Weighted cluster bounds for the spinless t–V model on the trimerized chain at n = 1/2

Spinless fermions move on an infinite one-dimensional lattice with sites A, B and C in each cell. Each cell's bonds, with the far end's cell offset in brackets, are of two types:
  α (in trimers): A–B, B–C, with t = 1, V = 1
  β (between trimers): C–A(1), with t = 0.8, V = 0.8
Each site has two bonds.

  H = Σ_bonds [−t T_ij + V q_i q_j],

with T_ij = c†_i c_j + h.c. and q_i = n_i − ½. There are n = 1/2 fermions per site, or 3/2 per cell, and e is the ground-state energy per site. How well do clusters of 2 to 14 sites bound e from below?

Bounds are rounded outwards (lower ones down, upper ones up). Unless stated otherwise, gaps and percentages come from the printed numbers.

Single bonds. First write H as a sum of two-site operators h.
  α, 2 per cell (1 = A, 2 = B): h = −T_12 + q_1 q_2. With N = 0 to 2 fermions the lowest levels are 0.25, −1.25 and 0.25.
  β, 1 per cell (1 = C, 2 = A): h = −0.8 T_12 + 0.8 q_1 q_2. The levels are 0.2, −1 and 0.2.
The minima add, so e ≥ [2 × (−1.25) − 1]/3 ≥ −1.1667.

Upper bounds come from trial states. Uncorrelated sites, filled at random, have energy 0. A Hartree–Fock state in a doubled cell (densities that differ by up to 0.18 on equivalent sites) gives e ≤ −0.69181. Matrix-product states of bond dimension 16, 40 and 100 give e ≤ −0.70206, −0.70216 and −0.70217. A gap is the distance from a lower bound to −0.70217, relative to the energy 0.70217 gained over the uncorrelated sites.

Anderson's clusters. Averaging a ground state over the lattice's symmetries keeps its energy and gives equivalent terms equal means. The equivalent sites are A ~ C. So if a cluster operator h has the same total coefficient, for each type of term, as one cell of H, then 3e = ⟨h⟩, which is at least the lowest level λ of h over all sectors of particle number. Particle–hole symmetry makes a chemical potential unnecessary. A cluster's means refer to the lowest state of h, or to a mixture if there are several. The table gives the lower bound on e when each total is shared equally, and when the shares are optimized. Sites are named by position, so B1 is site B of cell 1.
row | sites | bonds | largest sector | equal weights | optimized | gap | seconds
(a) | B0 C0 A1 | 1α 1β | 3 | −0.87762 | −0.87762 | 25% | <0.1
(b) | B0 C0 A1 B1 | 2α 1β | 6 | −0.87762 | −0.87762 | 25% | <0.1
(c) | A0 B0 C0 A1 B1 | 3α 1β | 10 | −0.75466 | −0.73812 | 5.1% | <0.1
(d) | A0 B0 C0 A1 B1 C1 | 4α 1β | 20 | −0.80543 | −0.73812 | 5.1% | <0.1
(e) | B0 C0 A1 B1 C1 A2 B2 | 4α 2β | 35 | −0.76156 | −0.72377 | 3.1% | 0.1
(f) | A0 B0 C0 A1 B1 C1 A2 B2 | 5α 2β | 70 | −0.75820 | −0.72144 | 2.7% | 0.2
(g) | A0 B0 C0 A1 B1 C1 A2 B2 C2 | 6α 2β | 126 | −0.73946 | −0.71406 | 1.7% | 0.2
(h) | B0 C0 A1 B1 C1 A2 B2 C2 A3 B3 | 6α 3β | 252 | −0.75699 | −0.71516 | 1.8% | 0.3
(i) | A0 B0 C0 A1 B1 C1 A2 B2 C2 A3 B3 C3 | 8α 3β | 924 | −0.73700 | −0.71087 | 1.2% | 0.8
(j) | A0 B0 C0 A1 B1 C1 A2 B2 C2 A3 B3 C3 A4 B4 | 9α 4β | 3432 | −0.73208 | −0.70843 | 0.89% | 14
With equal weights (d), (e), (f) and (h) each lose to some smaller cluster. Optimized, (e) with 7 sites beats every equal-weight row.

Number the sites as listed, from 1. Row (c) has bonds α 12 23 45, β 34. Its optimized weights round to
  h = −0.56 T_12 − 1.02 T_23 − 0.42 T_45 − 0.8 T_34 + 0.64 q_1 q_2 + 0.92 q_2 q_3 + 0.44 q_4 q_5 + 0.8 q_3 q_4.
With 0, 1, 2, … fermions the lowest levels are about 0.70, −1.46, −2.214, −2.214, −1.46, 0.70. The proved minimum gives e ≥ −2.21436/3 = −0.73812.

Row (g) has bonds α 12 23 45 56 78 89, β 34 67. In its certificate, h is the sum over rows of the coefficient times the average of the operators.
operators | equal share | mean at equal shares (uncertified) | optimized coefficient, rounded
T_ij on α bonds, total −2:
  T_12, T_89 | 1/3 | 0.87 | −0.25
  T_23, T_78 | 1/3 | 0.44 | −0.58
  T_45, T_56 | 1/3 | 0.56 | −1.17
q_i q_j on α bonds, total 2:
  q_1 q_2, q_8 q_9 | 1/3 | −0.20 | 0.29
  q_2 q_3, q_7 q_8 | 1/3 | −0.08 | 0.55
  q_4 q_5, q_5 q_6 | 1/3 | −0.11 | 1.16
The terms that leave no choice add −0.8(T_34 + T_67)/2 + 0.8(q_3 q_4 + q_6 q_7)/2.
The levels are about 0.70, −0.74, −1.52, −1.98, −2.142, −2.142, −1.98, −1.52, −0.74, 0.70. The proved minimum gives e ≥ −2.14217/3 ≥ −0.71406. Equal weights let ⟨T_12⟩ exceed ⟨T_23⟩ by 0.43, and the optimum brings both to about 0.65.

Reweighting (g) gains 0.02540, or 68% of its gap at equal weights. By the unrounded bounds of separate runs, reweighting only T_ij gives 93% of that gain and only q_i q_j gives 77%.

The gap 0.01189 of (g) splits among the terms of H by the difference of their uncertified means:
term | coefficient per site | mean in the bound | in the best trial state | part of the gap
T_ij on α bonds | −2/3 | 0.6511 | 0.6481 | 0.0020
T_ij on β bonds | −4/15 | 0.6005 | 0.5733 | 0.0073
q_i q_j on α bonds | 2/3 | −0.1326 | −0.1317 | 0.0006
q_i q_j on β bonds | 4/15 | −0.1180 | −0.1105 | 0.0020

Result: −0.70843 ≤ e ≤ −0.70217, a gap of 0.89%. The lower bound comes from row (j), by a separate certificate that is not shown. The best mean-field energy found, −0.69181, is too high by 0.01036 to 0.01662.